Confining the equilibrium size of ¹B₂ in two electrons on three charges 2/3 (isosceles triangle with apex angle 90°)

Two electrons move in the continuum around fixed point charges: X(1) and X(3) are each a distance R from X(2), at an angle of 90°. In atomic units Ĥ = h₁ + h₂ + 1/r₁₂ + C/R, with h = −∇²/2 − (2/3)/r_X(1) − (2/3)/r_X(2) − (2/3)/r_X(3). Here C/R is the centres' exact repulsion, so C is 2·(4/9)/1 + (4/9)/1.414 ≈ 1.203. The point group is C2v, with X(1) at (0, 0.71, −0.24)R, X(2) at (0, 0, 0.47)R and X(3) at (0, −0.71, −0.24)R. E(R) is the lowest level in ¹B₂ (transforming like y). Where is its minimum, with the shape held fixed?

Bounds are rounded outwards (lower ones down, upper ones up), C is rounded down in the bound for small R, and each chord's constant term comes from its rounded slope. Gaps and percentages come from the printed numbers, and the gaps are rounded up.

At each size, h is replaced by certified lower bounds on its levels, and 1/r₁₂ by the smaller (Q r₁₂ Q)⁻¹ on a set Q of orbital pairs. That is Bazley's lower bound on E, and it also gives a ρ below the next level. A normalized ψ of K correlated Gaussians gives the upper bound λ, with residual r = (Ĥ − λ)ψ. For a shift c that makes Ĥ + c positive, (Ĥ − E)(Ĥ − ρ)/(Ĥ + c) ≥ 0. This weighted form of Temple's inequality puts E within the gap μ(ρ + c)/(ρ − λ) of λ, for a certified μ ≥ ⟨r|(Ĥ + c)⁻¹|r⟩, rounded up far enough to cover the rounding of λ. An uncertified scan with a small basis locates the well and guides the choice of sizes. At R = 4.65, where ρ = −0.386 and c = 1.592:

K | λ | weighted gap
8 | −0.4846 | 0.00742·1.206/0.0986 ≤ 0.0908
16 | −0.4879 | 0.00194·1.206/0.1019 ≤ 0.0230
32 | −0.48873 | 0.000344·1.206/0.10273 ≤ 0.00404
64 | −0.488866 | 4.53×10⁻⁵·1.206/0.102866 ≤ 0.000532
128 | −0.4888836 | 4.73×10⁻⁶·1.206/0.1028836 ≤ 0.0000555
256 | −0.4888851 | 1.05×10⁻⁶·1.206/0.1028851 ≤ 0.0000124

The well's lowest upper bound is U = −0.4888851, at R = 4.65. Other sizes, each with its own c, can do with fewer Gaussians where they lie well above that:

R | Bazley | ρ | K | λ | weighted gap | best lower bound L | seconds
1.2 | −0.3167 | −0.280 | 8 | −0.303 | 0.0142·2.538/0.023 ≤ 1.567 | −0.3167 | 10
2.2 | −0.4716 | −0.410 | 64 | −0.46357 | 8.45×10⁻⁵·1.574/0.05357 ≤ 0.00249 | −0.46606 | 16
2.95 | −0.4883 | −0.417 | 128 | −0.481388 | 1.14×10⁻⁵·1.346/0.064388 ≤ 0.000239 | −0.481627 | 26
3.5 | −0.4911 | −0.405 | 128 | −0.485999 | 7.53×10⁻⁶·1.262/0.080999 ≤ 0.000118 | −0.486117 | 24
3.9 | −0.4924 | −0.395 | 128 | −0.4877744 | 6.62×10⁻⁶·1.247/0.0927744 ≤ 0.0000890 | −0.4878634 | 19
4.18 | −0.4924 | −0.397 | 256 | −0.4884899 | 8.02×10⁻⁷·1.206/0.0914899 ≤ 0.0000106 | −0.4885005 | 46
4.35 | −0.4916 | −0.393 | 256 | −0.4887408 | 8.87×10⁻⁷·1.201/0.0957408 ≤ 0.0000112 | −0.4887520 | 44
4.45 | −0.4919 | −0.390 | 256 | −0.48882956 | 7.41×10⁻⁷·1.21/0.09882956 ≤ 0.00000908 | −0.48883864 | 45
4.51 | −0.4914 | −0.389 | 256 | −0.48886293 | 5.44×10⁻⁷·1.195/0.09986293 ≤ 0.00000651 | −0.48886944 | 66
4.65 | −0.4913 | −0.386 | 256 | −0.4888851 | 1.05×10⁻⁶·1.206/0.1028851 ≤ 0.0000124 | −0.4888975 | 50
4.73 | −0.4911 | −0.384 | 256 | −0.48886495 | 7.19×10⁻⁷·1.212/0.10486495 ≤ 0.00000832 | −0.48887327 | 49
4.79 | −0.4911 | −0.382 | 256 | −0.48883471 | 6.87×10⁻⁷·1.197/0.10683471 ≤ 0.00000770 | −0.48884241 | 45
4.9 | −0.4909 | −0.380 | 256 | −0.48874742 | 6.64×10⁻⁷·1.205/0.10874742 ≤ 0.00000736 | −0.48875478 | 52
5.1 | −0.4904 | −0.376 | 128 | −0.4884894 | 4.34×10⁻⁶·1.199/0.1124894 ≤ 0.0000463 | −0.4885357 | 24
5.45 | −0.4899 | −0.369 | 128 | −0.4877790 | 3.73×10⁻⁶·1.201/0.1187790 ≤ 0.0000378 | −0.4878168 | 20
6.1 | −0.4876 | −0.357 | 64 | −0.485811 | 2.43×10⁻⁵·1.216/0.128811 ≤ 0.000230 | −0.486041 | 13
7.3 | −0.4829 | −0.354 | 64 | −0.481218 | 1.64×10⁻⁵·1.232/0.127218 ≤ 0.000159 | −0.481377 | 12
9.5 | −0.4739 | −0.376 | 16 | −0.47308 | 0.000516·1.228/0.09708 ≤ 0.00653 | −0.4739 | 24
13 | −0.4659 | −0.349 | 8 | −0.4638 | 0.00285·1.289/0.1148 ≤ 0.0321 | −0.4659 | 22
19 | −0.4598 | −0.328 | 8 | −0.4571 | 0.00281·1.339/0.1291 ≤ 0.0292 | −0.4598 | 14
28 | −0.4547 | −0.317 | 8 | −0.4525 | 0.00280·1.371/0.1355 ≤ 0.0284 | −0.4547 | 19
42 | −0.4512 | −0.302 | 8 | −0.4493 | 0.00280·1.4/0.1473 ≤ 0.0267 | −0.4512 | 13
65 | −0.4488 | −0.289 | 8 | −0.4471 | 0.00280·1.423/0.1581 ≤ 0.0253 | −0.4488 | 14

Scaling lengths by R turns R²Ĥ into a kinetic energy plus R times a fixed potential, so R²E is concave and lies above its chords. Between sizes a and b, R²(E − U) is therefore at least its own chord less |U|(R − a)(b − R). Give each size with L > U the reach w = R√((L − U)/|U|), rounded down. By Cauchy–Schwarz, E stays above U between two sizes whose reaches add up to more than the step between them:

R | L − U | w | w + next w, against the step
1.2 | 0.1721851 | 0.712 | 1.187 > 1
2.2 | 0.0228251 | 0.475 | 0.834 > 0.75
2.95 | 0.0072581 | 0.359 | 0.622 > 0.55
3.5 | 0.0027681 | 0.263 | 0.441 > 0.4
3.9 | 0.0010217 | 0.178 | 0.295 > 0.28
4.18 | 0.0003846 | 0.117 | 0.1887 > 0.17
4.35 | 0.0001331 | 0.0717 | 0.115 > 0.1
4.45 | 0.00004646 | 0.0433 | 0.0688 > 0.06
4.51 | 0.00001566 | 0.0255 | —
4.65 | −0.0000124 | no reach | —
4.73 | 0.00001183 | 0.0232 | 0.0679 > 0.06
4.79 | 0.00004269 | 0.0447 | 0.1247 > 0.11
4.9 | 0.00013032 | 0.08 | 0.216 > 0.2
5.1 | 0.0003494 | 0.136 | 0.39 > 0.35
5.45 | 0.0010683 | 0.254 | 0.719 > 0.65
6.1 | 0.0028441 | 0.465 | 1.369 > 1.2
7.3 | 0.0075081 | 0.904 | 2.564 > 2.2
9.5 | 0.0149851 | 1.66 | 4.47 > 3.5
13 | 0.0229851 | 2.81 | 7.44 > 6
19 | 0.0290851 | 4.63 | 12.03 > 9
28 | 0.0341851 | 7.4 | 19 > 14
42 | 0.0376851 | 11.6 | 30.2 > 23
65 | 0.0400851 | 18.6 | —

For small R, uniting the centres and dropping the electrons' repulsion (1s², charge 2) gives E ≥ −4 + 1.2031/R, which is at least 0.01 up to R = 0.3. Its reach there is 0.303, and 1.015 > 0.9 joins it to R = 1.2. For large R, the lowest level of h is above −0.2429 at R = 65 and never falls on stretching (Lieb and Simon), so from there on E ≥ −0.4858 > U. Over all R, then, E is lowest between R = 4.51 and 4.73 (±2.4%). The chords there, rounded down to R²E ≥ 10.2718710 − 4.4823779R and 10.7215469 − 4.5790824R, keep E above −0.488999 and −0.488922, so that minimum is in [−0.488999, −0.4888851]. The minimum is between 0.0444406 and 0.044555 below separated centres with one 1s electron on a charge 2/3 and one 1s electron on another charge 2/3 (−2/9 − 2/9 = −4/9), a depth known to ±0.13%. Other ways of breaking up, or of changing shape, may lie lower. Bazley's bounds alone first exceed U at R = 2.95 and 6.1, going outwards.